Extinction rate of a population with splitting and pair reproduction

Each site of an infinite chain is empty (0) or holds a particle (1). Strings of adjacent sites change as follows:
1 → 0 at rate 1
010 → 101 at rate 0.75
110 → 111 and 011 → 111 at rate 0.25 each
Bound the gap α above the empty state: the supremum of the rates at which the mean particle number decays exponentially from every finite start.

Bounds are rounded outwards (lower ones down, upper ones up). Percentages come from the printed bounds.

Let [w] count the occurrences of a pattern w, with * for any site, and let a prime denote the expected rate of change. Empty sites can be eliminated, as in [10] = [1] − [11]. Then
[1]′ = −0.25[1] − [11] + 0.25[111]
[11]′ = −1.5[11] + 1.5[1*1] − 2[111] − 0.5[1*11] − 0.5[11*1] + [1111]
[1*1]′ = 0.75[1] − [11] − 3.5[1*1] + 1.75[111] + 1.5[1**1] − 1.5[1111] − 0.5[1**11] + 0.5[1*111] − 0.5[11**1] + 0.5[111*1]
[111]′ = 0.5[11] − 3.5[111] + [1*11] + [11*1] − 2[1111] − [11*11] + [11111]

Lower bounds. These equations need not close. It is enough to find a combination F, at least a multiple of the particle number, with F′ ≤ −γF in every finite configuration; then α ≥ γ.
- F = [1] has F′ = −0.25[1] − [11] + 0.25[111]. On the configurations 1, 11, 101, 111, 1001, 1011, 1101, 1111, −F′/F is 0.25, 0.75, 0.25, 0.83, 0.25, 0.58, 0.58, 0.88. In general −F′ − 0.25F = 0.75[11] + 0.25[011] ≥ 0, so α ≥ 0.25.
- F = 15[1] − 7[11] − 3[1*1] + 3[111] = 8[1] + 4[01] + 3[001] has F′ = −6[1] + 2[111] − 4.5[1**1] + 6.5[1*11] + 6.5[11*1] − 8.5[1111] + 1.5[1**11] − 1.5[1*111] + 1.5[11**1] − 3[11*11] − 1.5[111*1] + 3[11111]. On the configurations 1, 11, 101, 111, 1001, 1011, 1101, 1111, −F′/F is 0.40, 0.52, 0.44, 0.52, 0.55, 0.46, 0.46, 0.51. In general −F′ − 0.4F = 0.8[111] + 0.5[0011] + 1.2[0101] + 3[1001] + 0.8[1100] + 1.5[00011] + 1.5[01001] ≥ 0, so α ≥ 0.4.

Upper bounds. Ending the process once its particles span more than 3 sites only speeds the decay. The shapes 1, 11, 101, 111 then have the generator G = [[−1.75,0,0.75,0], [2,−2.5,0,0.5], [2,0,−3.5,0], [0,2,1,−3.5]]. The vector f = (18, 40, 15, 40) has −Gf = (20.25, 44, 16.5, 45) ≤ 1.13f, so α ≤ 1.13. Widths 2, 4, 6, 9, 12 with f optimized give 1.75, 0.726, 0.525, 0.468, 0.4572 (the last in 4 s).

An F with F′ ≥ −γF likewise gives α ≤ γ. Linear programs over the patterns up to each length, verified in integers, give:
length | α ≥ | α ≤ | seconds
1 | 0.250 | 1.00 | 0.1
2 | 0.250 | 0.706 | 0.2
3 | 0.414 | 0.583 | 0.2
4 | 0.440 | 0.514 | 0.2
5 | 0.4523 | 0.484 | 0.3
6 | 0.4543 | 0.471 | 0.7
8 | 0.4547 | 0.4597 | 11

So 0.4547 ≤ α ≤ 0.4572, a width of 0.55% of the upper bound. Counts of single sites reach 55% of the upper bound.